Extended Bose–Hubbard model on the fishbone chain at filling 1/2

Each site of the infinite fishbone chain (a backbone of A sites, each with two B sites hanging from it) holds any number of bosons, n = b†b. An A site (1/3 of all) has 2 backbone bonds and 2 side bonds, and a B site has 1 side bond.
H = −Σ_backbone K_ij − Σ_side K_ij + (2/3) Σ_backbone n_i n_j + (2/3) Σ_side n_i n_j + Σ u_i, with K_ij = b_i†b_j + h.c. and u = n(n − 1).
Bound e, the lowest energy per site at mean density ⟨n⟩ = 1/2.

Bounds and percentage ranges are rounded outwards (lower ends down, upper ends up). Gaps and other percentages come from the printed numbers.

Anderson's bound writes H as a sum of overlapping cluster Hamiltonians h, each at least its lowest level. A chemical potential handles the density: replacing u by v = u + n shifts e by 0.5. Each h conserves N = Σ n, so small N can be diagonalized (levels at or near the minimum are rounded down, to certified floors). For the tail of large N, h is bounded by a sum of one-site floors, since ±K_ij ≤ n_i + n_j, and n_i n_j ≥ 0.
A backbone bond has h = −K₁₂ + (2/3)n₁n₂ + ¼(v₁ + v₂). On |1, 1⟩, |2, 0⟩ (symmetrized) it is [7/6, −2; −2, 1]. For N = 0…6 the lowest levels are 0, −0.75, −0.9185, −0.505, 0.489, 2.064, 4.219. For whole n the floor is 0.25n² − n ≥ 0.7n − 2.85 on each end, so h ≥ 0.7N − 5.7, which is at least −0.8 from N = 7 on.
A side bond, from A to B, has h = −K₁₂ + (2/3)n₁n₂ + ¼v₁ + v₂. On |0, 2⟩, |1, 1⟩, |2, 0⟩ it is [4, −√2, 0; −√2, 23/12, −√2; 0, −√2, 1]. For N = 0…4 the lowest levels are 0, −0.4431, −0.211, 0.622, 2.022. For whole n the floor is 0.25n² − n ≥ n − 4 on A and n² − n ≥ n − 1 on B, so h ≥ N − 5, which is at least 0 from N = 5 on.
So e ≥ −0.5 + 1/3 × (−0.9185) + 2/3 × (−0.4431) ≥ −1.102.

For the star of bonds around an A site, let h be 0.87u + 0.51n at the centre, plus the mean of 0.13u + 0.11n − K + (2/3)n n_centre over its 2 backbone neighbours, plus the mean of 2u + 1.24n − 2K + (4/3)n n_centre over its 2 side neighbours. For N = 0…6 the lowest levels are 0, −1.093, −1.564, −1.7335, −1.7334, −1.612, −1.393, and none is below −1.088 from there to N = 23. For whole n the floor is 0.87n² − 3.36n ≥ 0.9n − 5.04 on the centre, 0.065n² − 0.51n ≥ 0.9n − 7.645 on each of 2 tips and n² − 1.38n ≥ 0.9n − 1.28 on each of 2 tips, so h ≥ 0.9N − 22.89, which is at least −1.29 from N = 24 on. The stars add up to H with u replaced by u + 0.62n, so e ≥ −0.31 + 1/3 × (−1.7335) ≥ −0.888.

Trial states bound e from above. The best Gutzwiller product of one-site states that was found has probabilities P(0), P(1), … ≈ 0.399, 0.440, 0.141, 0.019, 0.001, <0.001, … with |⟨b⟩| = 0.87 on A, and 0.668, 0.308, 0.024, <0.001, … with |⟨b⟩| = 0.58 on B. From its unrounded amplitudes, on-site energy 0.1725, neighbours' interaction 0.2617 and hopping −1.1825 give e ≤ −0.748. Products of clusters of 2 and 1 sites, holding 1/2 of the side bonds, give −0.767. Matrix-product states of bond dimension 2, 4, 8 and 12 give −0.819, −0.828, −0.830 and −0.830.

In the table, a cluster's bonds first have equal weights within a class, each with its share of its ends. Then each u, n, K_ij and n_i n_j gets its own weight. The chemical potential is optimized for every entry. Sectors up to the listed N are certified one by one, on symmetric states, which hold the lowest level by Perron–Frobenius. An asterisk means that the tail's floor is reached, so a higher N could do better. Gaps from the reweighted bounds to −0.830 are relative to T = 1.19, the size of the hopping energy in the matrix-product state.
clusters | sites | N ≤ | states in the largest sector | e ≥ (equal) | e ≥ (reweighted) | gap | seconds
bonds | 2, 2 | 24 | 25 | −1.102 | −1.039* | 18% | 0.3
stars | 5 | 22 | 4368 | −0.894 | −0.888* | 4.9% | 3
sections 2 sites long | 6 | 21 | 10010 | −0.906 | −0.906 | 6.4% | 2

For the stars, leaving the weights of n or of u unoptimized gives −0.889 or −0.890. With all weights free, also making equivalent sites agree on every P(n) up to n = 4 adds nothing visible. Thus −0.888 ≤ e ≤ −0.830, and the Gutzwiller bound is too high by 6.8% to 12% of T.

With the hopping scaled by s, using reweighted stars:
s | e ≥ | Gutzwiller e ≤ | its largest |⟨b⟩|
1/4 | −0.106 | −0.035 | 0.54
1/2 | −0.318 | −0.210 | 0.70
3/4 | −0.592 (limited by the tail) | −0.462 | 0.81
5/4 | −1.197 | −1.050 | 0.91
3/2 | −1.516 | −1.363 | 0.94
2 | −2.168 | −2.007 | 0.98
As e is concave in s, the true hopping energy at s = 1 is at least (−2.168 + 0.83)/1 = −1.338 and at most (−0.83 + 0.318)/0.5 = −1.024.